Choosing moments to bound the energy of an eight-site piece of the triangular lattice in the Hubbard model

The sites, with one orbital each, lie on a triangular grid:

 1   2   3   4
   5       6
     7   8

The 10 nearest-neighbour bonds are 1–2–3–4, 7–8, 1–5, 2–5, 3–6, 4–6, 5–7 and 6–8. The Hamiltonian is H = −Σ tᵢⱼhᵢⱼ + U Σ nᵢ↑nᵢ↓, where hᵢⱼ = Σσ (c†ᵢσ cⱼσ + h.c.) hops along a bond. The hopping tᵢⱼ is −0.5 on 7–8, and −1 on the other bonds, with U = 3.

E₀ is the lowest energy of this finite lattice model with six electrons. Which of 10 families of constraints raise a lower bound on it most?

Bounds are rounded outwards (lower ones down, upper ones up). Unless stated otherwise, gaps and percentages come from the printed numbers.

The one-electron levels are −1.882, −1.432, −1.334, −0.537, −0.097, 0.820, 1.911 and 2.551, so six free electrons close a shell below a gap of 0.797, at a total of −9.30. With the interaction, the best determinant found, which breaks spin symmetry with |n↑ − n↓| up to 0.60, gives E₀ ≤ −6.130, and a Lanczos vector of spin 0 over 3136 determinants gives E₀ ≤ −6.875. Their difference, 0.745, serves as the correlation energy.

A ground state makes the matrix ⟨A†B⟩ positive semidefinite for A, B in any list of operators, and has ⟨A†(Σnᵢ − 6)⟩ = 0, so the least ⟨H⟩ under these conditions is a lower bound. The first list has 1, cᵢσ, nᵢ, nᵢ↑nᵢ↓, cᵢ↑cᵢ↓, the spins Sᵢ and their adjoints. Averaging over spin rotations and the symmetry (1↔4, 2↔3, 5↔6, 7↔8) leaves 116 unknown moments, and the bound is −9.287. No state has the optimal moments found. They make site 5 empty, single and double with probabilities p₀ = 0.000, p₁ = 1.000 and p₂ = 0.000, for which Cauchy–Schwarz limits √(⟨h₁₅⟩² + ⟨h₂₅⟩² + ⟨h₅₇⟩²) to √(8p₁)(√p₀ + √p₂) = 0.00, yet they have √(1.164² + 0.546² + 1.445²) = 1.93.

At site 2 the equations of motion are
  [c₂↑, H] = c₁↑ + c₃↑ + c₅↑ + 3n₂↓c₂↑,
  [n₂↓c₂↑, H] = 3n₂↓c₂↑ + (n₂↓c₁↑ − S⁻₂c₁↓ + c†₁↓c₂↑c₂↓) + (n₂↓c₃↑ − S⁻₂c₃↓ + c†₃↓c₂↑c₂↓) + (n₂↓c₅↑ − S⁻₂c₅↓ + c†₅↓c₂↑c₂↓).
They suggest some of these 10 candidates, each taken together with adjoints, spin-rotated images and i ↔ j:
- Hubbard operators: nᵢ↓cᵢ↑ on the 8 sites
- bond hops: c†ᵢσ cⱼσ′ on the 10 bonds
- bond pairs: cᵢσ cⱼσ′ on the 10 bonds
- spin-dressed electrons: Sᶻᵢcⱼ↑ + S⁻ᵢcⱼ↓ on the 10 bonds
- charge-dressed electrons: nᵢcⱼ↑ on the 10 bonds
- spin twists: Sᵢ×Sⱼ on the 10 bonds
- spin-dressed Hubbard operators: Sᶻᵢ(nⱼ↓ − ½)cⱼ↑ + S⁻ᵢ(nⱼ↑ − ½)cⱼ↓ on the 10 bonds
- distant spin dressings: Sᶻᵢcₖ↑ + S⁻ᵢcₖ↓ on the 10 pairs i, k two bonds apart
- two-site density matrices: ρ ⪰ 0 on the 10 bonds
- three-site density matrices: ρ ⪰ 0 on the 12 connected triples

Each round tries every candidate left. The table gives the share of the remaining gap that it closes, and the best is kept. A row ends when its family is kept. We stop after six rounds. Figures for sets whose bounds aren't printed use unrounded values.

candidate | round 1 | round 2 | round 3 | round 4 | round 5 | round 6
Hubbard operators | 73% | 37% | 54%
bond hops | 75% | 39% | 27% | 12% | 6% | 7%
bond pairs | 22% | 29% | 15% | 1% | 0.2% | 0.1%
spin-dressed electrons | 0% | 40%
charge-dressed electrons | 18% | 22% | 12% | 22% | 21% | 25%
spin twists | 0% | 0% | 0% | 0% | 0% | <0.1%
spin-dressed Hubbard operators | 0% | 21% | 17% | 30%
distant spin dressings | 0% | 6% | 20% | 26% | 34%
two-site density matrices | 48% | 0% | 0% | 0% | 0% | 0%
three-site density matrices | 80%

round | added | moments | largest block | seconds for the kept set | E₀ ≥ | gap/correlation energy
1 | three-site density matrices | 555 | 8 | 0.5 | −7.352 | 64%
2 | spin-dressed electrons | 651 | 14 | 0.6 | −7.161 | 38%
3 | Hubbard operators | 698 | 18 | 0.6 | −7.006 | 18%
4 | spin-dressed Hubbard operators | 944 | 28 | 1.3 | −6.967 | 12%
5 | distant spin dressings | 1375 | 38 | 2.5 | −6.936 | 8.2%
6 | charge-dressed electrons | 1850 | 48 | 5.5 | −6.921 | 6.2%

The spin-dressed electrons work together with the three-site density matrices: they raise the bound by under 0.001 in round 1, but by 0.191 in round 2. Once the three-site density matrices are in, the gain from bond hops falls from 1.801 to 0.186. Leaving one family out of the final set multiplies its gap by 1.42 (three-site density matrices), 2.9 (spin-dressed electrons), 3.4 (Hubbard operators), 1.62 (spin-dressed Hubbard operators), 1.62 (distant spin dressings) and 1.33 (charge-dressed electrons).

Here are some uncertified moments of the optima found, beside the symmetry-averaged trial state's.

moment | round 1 | round 2 | round 6 | trial state
⟨n₁⟩ | 0.704 | 0.729 | 0.702 | 0.693
⟨n₂⟩ | 0.819 | 0.776 | 0.759 | 0.759
⟨n₅⟩ | 0.796 | 0.808 | 0.842 | 0.848
⟨n₇⟩ | 0.682 | 0.687 | 0.696 | 0.700
⟨n₁↑n₁↓⟩ | 0.023 | 0.028 | 0.033 | 0.035
⟨n₂↑n₂↓⟩ | 0.075 | 0.062 | 0.062 | 0.063
⟨n₅↑n₅↓⟩ | 0.066 | 0.082 | 0.104 | 0.110
⟨n₇↑n₇↓⟩ | 0.031 | 0.033 | 0.037 | 0.038
⟨h₁₂⟩ | −0.743 | −0.701 | −0.645 | −0.629
⟨h₁₅⟩ | −0.770 | −0.880 | −0.954 | −0.974
⟨h₂₃⟩ | −1.376 | −1.286 | −1.258 | −1.266
⟨h₂₅⟩ | −0.644 | −0.558 | −0.528 | −0.517
⟨h₅₇⟩ | −1.205 | −1.224 | −1.290 | −1.315
⟨S₁·S₂⟩ | −0.042 | −0.034 | −0.011 | −0.008
⟨S₁·S₅⟩ | −0.042 | −0.095 | −0.120 | −0.119
⟨S₂·S₃⟩ | −0.345 | −0.298 | −0.298 | −0.306
⟨S₂·S₅⟩ | −0.013 | 0.003 | −0.017 | −0.018

The mean occupations per one-electron orbital, each rounded on its own, are:

level | round 1 | round 2 | round 6 | trial state
−1.882 | 1.991 | 1.920 | 1.869 | 1.870
−1.432 | 1.857 | 1.855 | 1.772 | 1.787
−1.334 | 1.442 | 1.620 | 1.780 | 1.811
−0.537 | 0.507 | 0.292 | 0.249 | 0.207
−0.097 | 0.106 | 0.171 | 0.173 | 0.151
0.820 | 0.086 | 0.070 | 0.080 | 0.088
1.911 | 0.004 | 0.033 | 0.037 | 0.044
2.551 | 0.008 | 0.038 | 0.040 | 0.042

With the multipliers checked in interval arithmetic, the families kept give −6.921 ≤ E₀ ≤ −6.875. For other values of U, here is the bracket with the first list and Hubbard operators, and the share of it that one more family closes.

U | −8 | −2 | 1 | 2 | 4 | 8 | 16
E₀ ≤ | −26.610 | −12.324 | −8.241 | −7.454 | −6.450 | −5.569 | −5.033
E₀ ≥ | −27.367 | −12.646 | −8.360 | −7.831 | −7.346 | −7.005 | −6.803
bond hops | 12% | 17% | 15% | 27% | 35% | 33% | 29%
bond pairs | 0% | 0% | 0% | 0% | 0% | 0% | 0%
spin-dressed electrons | 24% | 41% | 72% | 72% | 73% | 74% | 74%
charge-dressed electrons | 62% | 54% | 43% | 39% | 41% | 48% | 55%
spin twists | 0% | 0% | 0% | 0% | 0% | 0% | 0%
spin-dressed Hubbard operators | 16% | 14% | 22% | 25% | 34% | 44% | 56%
distant spin dressings | 1% | 8% | 31% | 28% | 24% | 16% | 9%
two-site density matrices | 10% | 0.5% | 2% | 10% | 28% | 45% | 59%
three-site density matrices | 51% | 39% | 42% | 50% | 57% | 66% | 73%